Delsarte–Yudin and Cohn–Woo three-point bounds for 40 particles on the sphere S⁹ with the Riesz repulsion 1/r⁶

N = 40 classical particles lie on the unit sphere in ℝ¹⁰, and r is the chord between two. The energy E sums 1/r⁶ over all 780 pairs, and E₀ is its minimum.

Bounds are rounded outwards (lower ones down, upper ones up). The percentages that pairs and triples leave or close come from the printed bounds.

With t = x·y = 1 − r²/2, a pair has f(t) = 1/(2 − 2t)³. The zonal polynomials of S⁹ are P₁ = t, P₂ = (10t² − 1)/9, P₃ = (4t³ − t)/3, P₄ = (56t⁴ − 24t² + 1)/33, … By the addition theorem, each structure factor S_k = 1 + (1/20) Σ_pairs P_k(t) is a sum of squares. For h = Σ c_k P_k,
E = 800 c₀ − 20 h(1) + Σ_pairs (f − h) + 20 Σ_(k≥1) c_k S_k,
so E₀ ≥ 800 c₀ − 20 h(1) if h ≤ f and c₁, c₂, … ≥ 0.

Where should h touch f? The uniform moments are ⟨t^j⟩ = 0, 1/10, 0, 1/40, … If S₁ to S_m vanished, a particle's 39 partners would have Σ t^j = 40⟨t^j⟩ − 1 = −1, 3, −1, 0, … up to j = m. Rule m, the Gauss or Radau quadrature for these sums, puts w partners at each root t of a polynomial. As f's derivatives are nonnegative, its Hermite interpolant there is an h ≤ f. Each has c_k ≥ 0, and proves E₀ ≥ 20 Σ w f. The last column is the rule's own 1 + Σ w P_(m+1)(t), which no real configuration can make negative. All entries are calculated from the unrounded t and w.
m | polynomial | t (w) | f(t) | lower bound | S_(m+1)
1 | 39t + 1 | −1/39 (39) | 0.1159 | 90.3 | −3.3
2 | (t + 1)(19t − 1) | −1 (2.9), 1/19 (36.1) | 0.01563, 0.1470 | 107.0 | −2.5
3 | 29t² + 9t − 2 | −0.460 (11.22), 0.150 (27.78) | 0.04015, 0.2034 | 122.042 | 0.88
At m = 4 the rule needs w = −2.5 at t = −1. Rule 3 has S₅ = 1.7, S₆ = 1.0, S₇ = 0.64, S₈ = 1.0, S₉ = 1.1, and nothing negative up to k = 16, so by duality those degrees add nothing.

For an explicit h of degree 3, round the nodes to −0.45, −0.45, 0.15, 0.15 (doubled where h is tangent). Calculated unrounded and shown to 6 decimals, f's divided differences are
order 0: 0.041002, 0.041002, 0.203542, 0.203542
order 1: 0.084832, 0.270899, 0.718382
order 2: 0.310112, 0.745805
order 3: 0.726155
h = 0.041002 + 0.084832(t + 0.45) + 0.310112(t + 0.45)² + 0.726155(t + 0.45)²(t − 0.15)
= 0.119917 + 0.412948t + 0.854728t² + 0.726155t³
= 0.20539 + 0.594487 P₁ + 0.769255 P₂ + 0.544616 P₃.
Here f − h = (t + 0.45)²(t − 0.15)² f⁽⁴⁾(ξ)/24 ≥ 0, h(1) = 2.113748 and E₀ ≥ 122.03.

Could real particles follow rule 3? Call its shells A, B. The polynomials ℓ_a = Σ ℓ_ak P_k that are 1 on shell a and 0 on the others are 0.2456 − 1.6392 P₁, 0.7544 + 1.6392 P₁. Sums of their products would be uniform averages, so a pair in shell c, at t, would carry 40 Σ ℓ_ak ℓ_bk P_k(t)/n_k − ℓ_a(1)δ_bc − ℓ_b(1)δ_ac triangles with the other sides a and b, where n_k = 1, 10 counts harmonics. The table uses the unrounded t and ℓ.
ab on c | Gram determinant | count
AA on A | 0.17 | 0.255
AB on A | 0.617 | 9.965
BB on A | 0.723 | 17.816
AA on B | 0.617 | 4.024
AB on B | 0.723 | 7.195
BB on B | 0.939 | 19.586
The counts aren't all integers. About one particle, each of its B partners would see others at azimuthal cosines −0.494 (×7.195), 0.13 (×19.586), so (from the unrounded values) their structure factors on S⁸ would start 0, 0, 0.24, 1.06, 1.64, 0.89.

For three distinct particles x, y, z let u = x·y, v = x·z, p = y·z − uv and q = (1 − u²)(1 − v²). The zonal polynomials of the azimuths about x become Q₀ = 1, Q₁ = p, Q₂ = (9p² − q)/8, Q₃ = (11p³ − 3pq)/8, Q₄ = (143p⁴ − 66p²q + 3q²)/80, Q₅ = (39p⁵ − 26p³q + 3pq²)/16, … Averaged over triples, M_k[i, j] = 38⟨u^i v^j Q_k⟩ + ⟨u^(i+j) (1 − u²)^k⟩ is positive semidefinite, by the same addition theorem, and the Gram determinant requires q ≥ p². A semidefinite program adds this up to total degree D, and interval arithmetic verifies its bound.
D | moments | nearest shells t (w) with w > 0.06, uncertified | lower bound | seconds
6 | 22 | −0.46 (11.2), 0.15 (27.8) | no gain | 0.1
8 | 40 | −0.46 (11.2), 0.15 (27.8) | no gain | 0.2
10 | 66 | −0.46 (11.2), 0.15 (27.8) | no gain | 0.5
12 | 101 | −0.46 (11.2), 0.15 (27.8) | no gain | 1.5

The best of 1000 numerical descents has, numerically, the same distances around every particle. Its pairs lie at t = −1/2 (×160), −1/3 (×60), 0 (×80), 1/6 (×480), where f = 0.03704, 0.05273, 0.1250, 0.2160. Its verified energy gives 122.042 ≤ E₀ ≤ 122.770. Pairs alone leave 0.59% of the upper bound. Triples close 0% of that at D = 6, 0% at D = 8, 0% at D = 10 and 0% at D = 12, leaving 0.59%.